Delsarte–Yudin bounds for 38 particles on the sphere S³ with the attractive–repulsive power law r² − 3r

N = 38 classical particles lie on the unit sphere in ℝ⁴, and r is the chord between two. The energy E sums r² − 3r over all 703 pairs, and E₀ is its minimum. Particles may coincide.

Bounds, including those on the energy's second difference in N, are rounded outwards (lower ones down, upper ones up). Gaps and the slack on the trial come from the printed bounds, and shares of the slack are rounded so that they add up.

Write r² − 3r as f(t), with t = x·y = 1 − r²/2. The zonal polynomials of S³ are P₁ = t, P₂ = (4t² − 1)/3, P₃ = 2t³ − t, P₄ = (16t⁴ − 12t² + 1)/5, P₅ = (16t⁵ − 16t³ + 3t)/3, … By the addition theorem, each structure factor S_k = 1 + (1/19) Σ_pairs P_k(t) is a sum of squares. For h = Σ c_k P_k,
E = 722 c₀ − 19 h(1) + Σ_pairs (f − h) + 19 Σ_(k≥1) c_k S_k,
so E₀ ≥ 722 c₀ − 19 h(1) if h ≤ f and c₁, c₂, … ≥ 0. Numerically f = −2.07 + 0.328 P₁ + 0.582 P₂ + 0.282 P₃ + 0.170 P₄ + 0.114 P₅ + 0.0821 P₆ + 0.0621 P₇ + 0.0487 P₈ + … No coefficient with 1 ≤ k ≤ 20 is below −10⁻⁵.

Linear programs find h, and interval arithmetic proves h ≤ f. The dual optimum (uncertified) gives a particle w partners at each contact point t, and its first negative S_k shows the least degree worth trying next.
degree | t (w) with w ≥ 0.01 | f(t) | lower bound | next S_k ≤ −0.002 (k ≤ 20) | seconds
1 | −0.027 (37) | −2.246 | −1578.7 | S₂ = −11 | 0.03
2 | −1 (7.2), 0.208 (29.8) | −2, −2.192 | −1514.5 | S₃ = −12 | 0.03
3 | −0.524 (17.8), 0.433 (19.2) | −2.19, −2.061 | −1492.06 | S₄ = −5.5 | 0.03
4 | −1 (2.5), −0.32 (19.7), 0.52 (14.9) | −2, −2.234, −1.979 | −1487.61 | S₅ = −5.1 | 0.03
5 | −0.738 (8.1), −0.097 (17.4), 0.585 (11.4) | −2.117, −2.25, −1.903 | −1485.858 | S₆ = −1.8 | 0.03
7 | −1 (0.89), −0.624 (9.8), −0.018 (15.8), 0.601 (10.5) | −2, −2.159, −2.245, −1.882 | −1485.599 | S₉ = −0.52 | 0.03
9 | −0.983 (1), −0.617 (9.8), −0.016 (15.8), 0.602 (10.4) | −2.008, −2.161, −2.244, −1.881 | −1485.595 | S₁₀ = −1.4 | 0.04
12 | −0.986 (0.9), −0.649 (8.5), −0.234 (5.1), 0.035 (12.3), 0.605 (10.2) | −2.007, −2.15, −2.245, −2.238, −1.876 | −1485.569 | S₁₈ = −0.51 | 0.04
20 | −1 (0.5), −0.958 (0.44), −0.647 (8.5), −0.225 (5.2), 0.037 (12.1), 0.605 (10.2) | −2, −2.021, −2.151, −2.246, −2.237, −1.876 | −1485.569 | – | 0.05

The best of 300 descents has, numerically, 5 kinds of site (12 + 8 + 6 + 6 + 6), with t from −1 to 0.700. Its S_k start 3×10⁻¹⁰, 8.0×10⁻⁵, 0.00013, 0.012, 0.0026, 0.12, 1.8, 3.4. Its verified energy gives −1485.569 ≤ E₀ ≤ −1485.428. Random positions average −1458.28, so the correlation energy (the amount that the upper bound saves) is 27.15. Relative to the correlation energy, the gap is 344% at degree 1, 107% at 2, 24% at 3, 8.0% at 4, 1.6% at 5, 0.63% at 7, 0.62% at 9, 0.52% at 12 and 0.52% at 20.

A short certificate is exactly
h = −2.08071 + 0.3054 P₁ + 0.538 P₂ + 0.2189 P₃ + 0.0936 P₄ + 0.0345 P₅ + 0.0083 P₆ + 0.0012 P₉ + 0.0016 P₁₀ + 0.0008 P₁₁,
with h ≤ f proved on 22 subintervals. It has h(1) = −0.87841 against f(1) = 0, so E₀ ≥ −1485.583. Its slack on the trial is 0.155. From unrounded values, the S_k supply 48.3% of that, including S₄ (13.8%), S₆ (12.6%), S₉ (7.3%), S₁₀ (10.3%) and S₁₁ (2.3%). The table shares out the rest, assigning the trial's pairs to the nearest local minimum of f − h.
t | P₁, P₂, P₃, P₄, P₅, P₆, P₉, P₁₀, P₁₁ | f | h | pairs | share of slack
−1 | −1, 1, −1, 1, −1, 1, −1, 1, −1 | −2.00000 | −2.00001 | 39 | 3.9%
−0.66 | −0.66, 0.247, 0.085, −0.238, 0.205, −0.062, −0.106, 0.009, 0.078 | −2.14626 | −2.14631 | 136 | 5.7%
−0.185 | −0.185, −0.288, 0.172, 0.122, −0.152, −0.039, −0.098, 0.042, 0.067 | −2.24844 | −2.24846 | 162 | 2.6%
0.034 | 0.034, −0.332, −0.034, 0.197, 0.034, −0.139, 0.033, −0.085, −0.033 | −2.23789 | −2.23790 | 174 | 7.9%
0.605 | 0.605, 0.155, −0.162, −0.25, −0.144, 0.029, 0.027, −0.074, −0.104 | −1.87646 | −1.87646 | 192 | 31.6%

The same h gives E₀ ≥ −1.040355N² + 0.439205N for every N.
N | lower | upper
36 | −1332.489 | −1332.339
37 | −1407.996 | −1407.863
38 | −1485.583 | −1485.428
39 | −1565.251 | −1565.070
40 | −1647.000 | −1646.803
With the best bounds for 38, this puts E₀(39) − 2E₀(38) + E₀(37) between −2.40 and −1.79.